Frustrating spins 3/2 and 7/2 on an offset stack of two triangles

Sites 1, 3, 4 have spin s = 7/2; sites 2, 5, 6 have spin s = 3/2. H = Σ J Sᵢ·Sⱼ over 9 bonds:
J = 1 on 1–2, 2–3, 2–4, 3–5, 4–5, 5–6
J = x on 1–3, 3–4, 4–6
As x rises from 0, bound the first point x* at which the ground state's total spin changes.

Bounds are rounded outwards (lower ones down, upper ones up), and the intercepts and slopes of the states' lines are rounded up. Percentages come from the printed bounds.

Write H = A + xB. For x ≤ 0, Lieb–Mattis applies to the sublattices {1,3,4,6} and {2,5}, of spins 3×7/2 + 3/2 = 12 and 2×3/2 = 3, so S = 9. Let E be the lowest energy with S = 9, and F that of the other 15 sectors. Certified diagonalization (0.2 s) gives, at x = 0:
S | multiplets | energy ≥ | slope ⟨B⟩ ≤
5 | 371 | −26.296 | 13.968
6 | 337 | −27.687 | 18.124
7 | 285 | −29.001 | 22.074
8 | 225 | −30.238 | 25.834
9 | 165 | −31.411 | 29.503
10 | 111 | −23.912 | 29.445
11 | 67 | −15.448 | 29.457
12 | 35 | −5.996 | 29.509
The 8 sectors left out have energy ≥ −24.864.

Split B into solvable pieces, with S(…) summing spins:
  S₃·S(1,4) ≥ −(7/2)×(7 + 1) = −28
  S₄·S₆ ≥ −(3/2)×(7/2 + 1) = −6.75
So B ≥ −28 − 6.75 = −34.75. By Weyl, F ≥ −30.238 − 34.75x while E's state at x = 0 gives E ≤ −31.41 + 29.503x, so x* ≥ 1.172/64.253 ≥ 0.0182.

E and F are concave, so they lie above their chords and below their states' lines ⟨A⟩ + x⟨B⟩. The spin holds while one of E's lines is under F's chords, and has changed once one of F's lines is under E's chords. A coarse scan first finds the spin changed at x = 0.5, so start there.
x = 0.5: E ≥ −16.738 with line −31.257 + 29.042x, and F ≥ −28.542 (S = 2) with line −15.746 − 25.59x.
  −31.41 + 29.503x minus F's chord is −1.172 at 0 and 11.8835 at 0.5, so x* ≥ 0.5×1.172/13.0555 ≥ 0.044.
  −15.746 − 25.59x minus E's chord is 15.665 at 0 and −11.803 at 0.5, so x* ≤ 0.5×15.665/27.468 ≤ 0.29.
x = 0.2: E ≥ −25.519 with line −31.401 + 29.414x, and F ≥ −25.484 (S = 8) with line −29.692 + 21.044x.
  [0, 0.2] is safe: at worst, at 0.2, −25.518 < −25.484.
  −31.401 + 29.414x minus F's chord is −0.0342 at 0.2 and 11.848 at 0.5, so x* ≥ 0.2 + 0.3×0.0342/11.8822 ≥ 0.2008.
  −29.692 + 21.044x minus E's chord is 0.0358 at 0.2 and −2.432 at 0.5, so x* ≤ 0.2 + 0.3×0.0358/2.4678 ≤ 0.2044.
x = 0.206: E ≥ −25.3421 with line −31.4003 + 29.4095x, and F ≥ −25.358 (S = 8) with line −29.6633 + 20.8999x.
  −31.4003 + 29.4095x minus F's chord is −0.0344 at 0.2 and 0.016057 at 0.206, so x* ≥ 0.2 + 0.006×0.0344/0.050457 ≥ 0.2040.
  −29.6633 + 20.8999x minus E's chord is 0.03568 at 0.2 and −0.0158206 at 0.206, so x* ≤ 0.2 + 0.006×0.03568/0.0515006 ≤ 0.2042.

So 0.2040 ≤ x* ≤ 0.2042. The width is 0.098% of the lower end, and Weyl's bound reached 8.9% of that end. To first order in x, S = 8 would cross at (−30.238 + 31.411)/(29.503 − 25.834) ≈ 0.320. Classical spins start to cant near 0.203. Further diagonalization finds a ground state with S = 8 at x = 0.205; S = 2 at x = 0.5, 1, 1.5, 2, 3, 5 and 10.